BH₃⁷⁺ as a rhombus: a lower bound from the local energy of a combination of Slater functions

An electron moves around these fixed nuclei, with positions (x, y, z) in bohr:
  1: charge 5 at (0.01, 0, 0)
  2: charge 1 at (−0.616, 0, 0)
  3: charge 1 at (−0.303, 0.18, 0)
  4: charge 1 at (−0.303, −0.18, 0)
E is the ground-state energy. In atomic units, without the constant repulsion between the nuclei, H = −∇²/2 + V, where V is the sum over the nuclei of −(charge)/(distance from the nucleus). Write Δ for ∇².
A variational calculation with many Gaussians gives E ≈ −19.620 (computed). The task is to prove a lower bound without a basis set.

Terms that are alike share a coefficient, and are written as sums:
  Σ is over all the nuclei
  Σ_A is over nucleus 1
  Σ_B is over nucleus 2
  Σ_C is over nuclei 3 and 4
  Σ_K is over the pairs (1, 3) and (1, 4), 0.36 apart
  Σ_L is over the pairs (2, 3) and (2, 4), 0.36 apart
  Σ_M is over the pair (3, 4), 0.36 apart
  Σ_U is over the triple (2, 3, 4)
Inside a sum, a, b and d are the electron's distances from the first, second and third nucleus. So |∇a| = 1 and Δa = 2/a, and c = ∇a·∇b is the cosine of the angle between the directions to the two nuclei. Also r² = x² + y² + z².

For a positive function P, which may have cusps but no kink across a surface, the local energy of φ = P is
  W = Hφ/φ = V − ΔP/(2P).
For any state ψ, integration by parts gives ⟨ψ|H − W|ψ⟩ = ∫|∇ψ − ψ∇φ/φ|²/2 ≥ 0, so E ≥ inf W (Barta's inequality). If P is a linear combination of fixed functions, W ≥ a given bound is one linear constraint on the coefficients for each point, so the best bound comes from linear programs, and needs no integrals. Only a few constraints are active. Adding a multiple of f to P changes W at the rate ((V − W)f − Δf/2)/P. The sum of these rates, weighted by the active constraints' Lagrange multipliers, is the rate at which the best bound starts to change, so it gives the coefficient's sign. The exception is an f that outgrows P far away, as a negative coefficient would then make P negative. Limits are for ε → 0⁺. Where W diverges, the constraint is that its leading coefficient is not negative, and the rates are those of that coefficient. The rates use the printed coefficients. Multipliers and optimized values are only computed. The multipliers add up to 1, apart from those where W diverges, and negligible ones are left out. “Proved” means that P > 0 and W ≥ the bound were verified for all configurations by interval arithmetic on boxes, with 1/r as a coordinate far away, and with each pole bounded through its coefficient. Proved bounds are rounded down, and the gaps and their percentages come from the bounds and E as printed.

Far away, W tends to −k²/2 if P falls off as exp(−kr), so the bound can only approach E if k ≤ √(−2E) ≈ 6.26. Start with equal orbitals on all the nuclei, P = Σ(exp(−5.7a)). At a nucleus, W has a pole with coefficient 5.7/P minus the charge. For one nucleus of each kind:
  nucleus 1: P ≈ 1.284, coefficient −0.561
  nucleus 2: P ≈ 1.284, coefficient 3.439
  nucleus 3: P ≈ 1.384, coefficient 3.118
A negative pole leaves W unbounded below, so this gives no bound.

Each new term comes from a scan of simple ones, with exponents and constants sized from the variational calculation. Every candidate in turn is added, with all the coefficients roughly optimized, and is set aside if that fails or makes them very large. One of the rest is picked by how close its bound comes to the computed E, with a penalty for a long formula. The other candidates shown are sampled afterwards, favouring those that gain, but leaving out any that beat it or nearly tie. Pairs of the candidates shown are tried too, though some may be skipped. A pair is kept only if it looks clearly better than those tried that include the term picked and have no tiny coefficient. The search also tries dropping a term that it added earlier. These tries are reported only when they are adopted.

Round 1. About 120 candidates are tried for a term βf, including these:
  f = Σ_A(exp(−5.7a)), Δf = Σ_A((32.49 − 11.4/a) exp(−5.7a)).
  f = Σ_L(a² exp(−5.7b)), Δf = Σ_L((6 − 11.4a²/b + 32.49a² − 22.8ac) exp(−5.7b)). It outgrows P far away, so β ≥ 0.
  f = Σ_M(exp(−5.7a − 2.85b) + exp(−2.85a − 5.7b)), Δf = Σ_M((−11.4/a − 5.7/b + 8.1225(5 + 4c)) exp(−5.7a − 2.85b) + (−5.7/a − 11.4/b + 8.1225(5 + 4c)) exp(−2.85a − 5.7b)).
  f = Σ_K(exp(−5.7a)/(1 + b)), Δf = Σ_K((−11.4/(a(1 + b)) + 32.49/(1 + b) − 2/(b(1 + b)²) + 11.4c/(1 + b)² + 2/(1 + b)³) exp(−5.7a)).
  f = r² exp(−5.7√(0.05 + r²)), Δf = (6 + 32.49r⁴/(0.05 + r²) + 5.7r⁴/((0.05 + r²)√(0.05 + r²)) − 39.9r²/√(0.05 + r²)) exp(−5.7√(0.05 + r²)). It outgrows P far away, so β ≥ 0.
  f = Σ_A(exp(−5.7a)/(1 + a)), Δf = Σ_A((−11.4/(a(1 + a)) + 32.49/(1 + a) − 2/(a(1 + a)²) + 11.4/(1 + a)² + 2/(1 + a)³) exp(−5.7a)).
  f = Σ_B(a² exp(−5.7a)), Δf = Σ_B((6 − 34.2a + 32.49a²) exp(−5.7a)). It outgrows P far away, so β ≥ 0.
With all the coefficients optimized again:
  f | best β | bound
  Σ_A(exp(−5.7a)) | 6.7 | −25.3
  Σ_L(a² exp(−5.7b)) | no bound
  Σ_M(exp(−5.7a − 2.85b) + exp(−2.85a − 5.7b)) | −1.6 | −77.1
  Σ_K(exp(−5.7a)/(1 + b)) | 3.6 | −22.6
  r² exp(−5.7√(0.05 + r²)) | no bound
  Σ_A(exp(−5.7a)/(1 + a)) | 5.2 | −26.2
  Σ_B(a² exp(−5.7a)) | no bound
Keep Σ_K(exp(−5.7a)/(1 + b)), so that P = Σ(exp(−5.7a)) + β Σ_K(exp(−5.7a)/(1 + b)).
With β = 4, E ≥ −22.6 is proved, which leaves a gap of 3.0 to the computed E.
At the optimum, the active constraint is:
  (1) (−0.24, 0, 0.2), 0.28 from nuclei 3 and 4: multiplier 1

Round 2. About 120 candidates are tried for a term γf, including these:
  f = Σ_K((a² − b²) exp(−10a)), Δf = Σ_K((−60a + 20b²/a + 100a² − 100b² + 40bc) exp(−10a)).
  f = Σ_M(exp(−2.85a − 2.85b)), Δf = Σ_M((−5.7/a − 5.7/b + 16.245(1 + c)) exp(−2.85a − 2.85b)).
  f = Σ_M(exp(−4.56a − 1.14b) + exp(−1.14a − 4.56b)), Δf = Σ_M((−9.12/a − 2.28/b + 1.2996(17 + 8c)) exp(−4.56a − 1.14b) + (−2.28/a − 9.12/b + 1.2996(17 + 8c)) exp(−1.14a − 4.56b)).
  f = Σ_C(a³ exp(−5.7a)), Δf = Σ_C((12a − 45.6a² + 32.49a³) exp(−5.7a)). It outgrows P far away, so γ ≥ 0.
  f = Σ_K(ab exp(−5a − 5b)), Δf = Σ_K((2a/b + 2b/a − 10a(2 + c) − 10b(2 + c) + 2c + 50ab(1 + c)) exp(−5a − 5b)).
With all the coefficients optimized again:
  f | rate at (1) | best γ | bound
  Σ_K((a² − b²) exp(−10a)) | 0.21 | 1.4 | −22.26
  Σ_M(exp(−2.85a − 2.85b)) | 1.1 | 14 | −21.61
  Σ_M(exp(−4.56a − 1.14b) + exp(−1.14a − 4.56b)) | 1.5 | 7.8 | −21.78
  Σ_C(a³ exp(−5.7a)) | −0.078 | no gain (meaning under about 1% of what is left to gain)
  Σ_K(ab exp(−5a − 5b)) | 0.087 | 22 | −21.00
Keep Σ_K(ab exp(−5a − 5b)), so that P = Σ(exp(−5.7a)) + β Σ_K(exp(−5.7a)/(1 + b)) + γ Σ_K(ab exp(−5a − 5b)).
With γ = 22 and β = 3.3, E ≥ −21.01 is proved, which leaves a gap of 1.4.
At the optimum, the active constraints are:
  (1) (−0.07, 0, 0.66), 0.66 from nucleus 1: multiplier 0.81
  (2) (−0.17, 0, 0.1), 0.21 from nucleus 1: multiplier 0.19

Round 3. About 120 candidates are tried for a term δf, including these:
  f = Σ_M(exp(−2.85a − 2.85b)/(a + b)), Δf = Σ_M((−5.7/(a(a + b)) − 5.7/(b(a + b)) + 16.245(1 + c)/(a + b) − 2/(a(a + b)²) − 2/(b(a + b)²) + 11.4(1 + c)/(a + b)² + 4(1 + c)/(a + b)³) exp(−2.85a − 2.85b)).
  f = Σ_K(b² exp(−5.7a)), Δf = Σ_K((6 − 11.4b²/a + 32.49b² − 22.8bc) exp(−5.7a)). It outgrows P far away, so δ ≥ 0.
  f = Σ_U((a + b + d) exp(−1.9a − 1.9b − 1.9d)). It outgrows P far away, so δ ≥ 0.
  f = r² exp(−5.7√(0.05 + r²)). It outgrows P far away, so δ ≥ 0.
With all the coefficients optimized again:
  f | rates at (1), (2) | weighted sum | best δ | bound
  Σ_M(exp(−2.85a − 2.85b)/(a + b)) | −0.34, 0.072 | −0.26 | no gain
  Σ_K(b² exp(−5.7a)) | 1.4, −0.88 | 0.97 | 0.68 | −20.75
  Σ_U((a + b + d) exp(−1.9a − 1.9b − 1.9d)) | 1.2, −0.22 | 0.93 | 0.66 | −20.74
  r² exp(−5.7√(0.05 + r²)) | 0.62, −0.091 | 0.48 | 1.9 | −20.55
Keep r² exp(−5.7√(0.05 + r²)), so that P = Σ(exp(−5.7a)) + β Σ_K(exp(−5.7a)/(1 + b)) + γ Σ_K(ab exp(−5a − 5b)) + δr² exp(−5.7√(0.05 + r²)).
With δ = 2, γ = 40 and β = 5.42, E ≥ −20.57 is proved, which leaves a gap of 0.95.

So far, P = Σ(exp(−5.7a)) + 5.42 Σ_K(exp(−5.7a)/(1 + b)) + 40 Σ_K(ab exp(−5a − 5b)) + 2r² exp(−5.7√(0.05 + r²))
gives E ≥ −20.57. The gap is 4.8% of the binding energy, −E.

The search went further, and tried other values of k. Those steps are left out, as each gained little or was not proved, but they did lead to a better bound. The best one proved is E ≥ −20.37, which leaves a gap of 0.75, and comes from
  P = Σ(exp(−5.8a)) + 6.3 Σ_K(exp(−5.8a)/(1 + b)) + 56 Σ_K(ab exp(−5a − 5b)) + 4.4r² exp(−5.8√(0.05 + r²)) − 0.2y² exp(−5.8√(0.05 + r²))/(0.05 + r²).